Closed-form bounds for a C₁₉H₁₃ radical with four hexagons in the Hubbard model

The molecule is C₁₉H₁₃, with the SMILES C=Cc1ccc2c(c1)cc1c3c(cccc32)C=C[CH]1. Its 19 carbons, numbered in that order, have one π orbital each, and the 22 bonds are 1–2–…–8, 9–10–…–16, 17–18–19, 3–8, 6–16, 7–9, 10–19, 11–16 and 12–17. The Hamiltonian is H = −t Σ hᵢⱼ + U Σ nᵢ↑nᵢ↓, where hᵢⱼ = Σσ (c†ᵢσ cⱼσ + h.c.) hops along a bond. Here t = 1 and U = 6, so energies are in units of t.

We bracket E₀, the lowest energy of this finite lattice model with 19 π electrons, from the bond graph and its spectrum. Working figures are rounded, while bounds come from interval arithmetic.

Bounds are rounded outwards (lower ones down, upper ones up), and working figures to the nearest. Gaps and percentages come from the printed bounds, and a percentage after “at least” is rounded down.

The graph is bipartite, with the 10 atoms 2, 4, 6, 8, 9, 11, 13, 15, 17 and 19 on one sublattice and nine on the other, so by Lieb's theorem the ground state has spin 1/2. Its adjacency matrix A has one zero eigenvalue, and the others are ±x, where y = x² solves y⁹ − 22y⁸ + 199y⁷ − 969y⁶ + 2792y⁵ − 4923y⁴ + 5297y³ − 3339y² + 1110y − 146 = 0. So x = 2.530, 2.147, 1.759, 1.692, 1.253, 1.177, 1, 0.850 and 0.596. Dropping the repulsion gives E₀ ≥ −2Σx ≥ −26.009.

At half filling the repulsion equals 3Σ(nᵢ − 1)². Give each atom all of its repulsion and half of each hop. Its d neighbours act as one orbital with hopping √d/2, so that star's lowest energy is 1.5 − √(2.25 + d). With one of degree 1, 11 of degree 2 and seven of degree 3, E₀ ≥ −0.3028 − 11×0.5616 − 7×0.7913 = −12.0195.

Langer and Mattis's bound splits H − 28.5 by spin, into two copies of Tσ + 1.5Σsᵢ(nᵢσ − ½), where Tσ is one spin's hopping and sᵢ = 2nᵢ,−σ − 1 = ±1 is conserved. With s the diagonal matrix of those signs, each is at least −½tr√(A² + 2.25 − 1.5(As + sA)). Changing sign on one sublattice reverses only the last term, so by concavity it can be dropped:
E₀ ≥ 28.5 − tr√(A² + 2.25) ≈ 28.5 − 2(2.941 + 2.619 + 2.312 + 2.261 + 1.954 + 1.907 + 1.803 + 1.724 + 1.614) − 1.5 = −11.270, and the certified bound is E₀ ≥ −11.271.

For upper bounds, let the two spins fill the negative levels of −A with opposite staggered potentials ±Δ. At Δ = 2.6, with ω = √(x² + Δ²), each eigenvalue ±x contributes −x²/ω to the hopping energy and Δ/ω to the total staggered moment.

x | eigenvalues | ω | x²/ω | Δ/ω
2.530 | 2 | 3.628 | 1.764 | 0.717
2.147 | 2 | 3.372 | 1.367 | 0.771
1.759 | 2 | 3.139 | 0.986 | 0.828
1.692 | 2 | 3.102 | 0.923 | 0.838
1.253 | 2 | 2.886 | 0.544 | 0.901
1.177 | 2 | 2.854 | 0.485 | 0.911
1.000 | 2 | 2.786 | 0.359 | 0.933
0.850 | 2 | 2.735 | 0.264 | 0.951
0.596 | 2 | 2.667 | 0.133 | 0.975
0.000 | 1 | 2.600 | 0.000 | 1.000

The hopping energy is −13.650, and the moment per atom is m = 0.8763. Each atom's double occupancy is (1 − mᵢ²)/4, and uneven moments only lower the total, so this spin-density wave's repulsion is at most 28.5(1 − m²) ≈ 6.615, and E₀ ≤ −7.035. A self-consistent unrestricted determinant reaches −7.055, with |n↑ − n↓| = 0.94 (1), 0.89 (2, 4, 5, 8, 9, 13, 14, 15, 17, 18, 19), 0.85 (11) and 0.84 (3, 6, 7, 10, 12, 16) on the atoms in brackets.

A product of singlets puts the six-electron ground state on the hexagons {3, 4, 5, 6, 7, 8} and {10, 11, 12, 17, 18, 19} (at most −2.6485 each) and the two-electron one on 1–2, 13–14 and 15–16 (3 − √13 = −0.6056 each), and leaves one electron on atom 9. The other seven bonds average to zero, so E₀ ≤ −7.113.

With the product of singlets, −11.271 ≤ E₀ ≤ −7.113, a gap of 58% of that state's binding energy from separate atoms. A matrix-product state of bond dimension 200 reaches −8.902, so at least 43% of that gap is on the upper side. The ground state is also a trial state at any other U′, with energy E₀ + (U′ − 6)D, where D = Σ⟨nᵢ↑nᵢ↓⟩. Langer and Mattis's bound is −17.438 at U′ = 2.5 and −6.053 at U′ = 13.5, so (−6.053 + 8.902)/7.5 ≤ D ≤ (−8.902 + 17.438)/3.5. The mean double occupancy D/19 therefore lies between 0.019 and 0.129.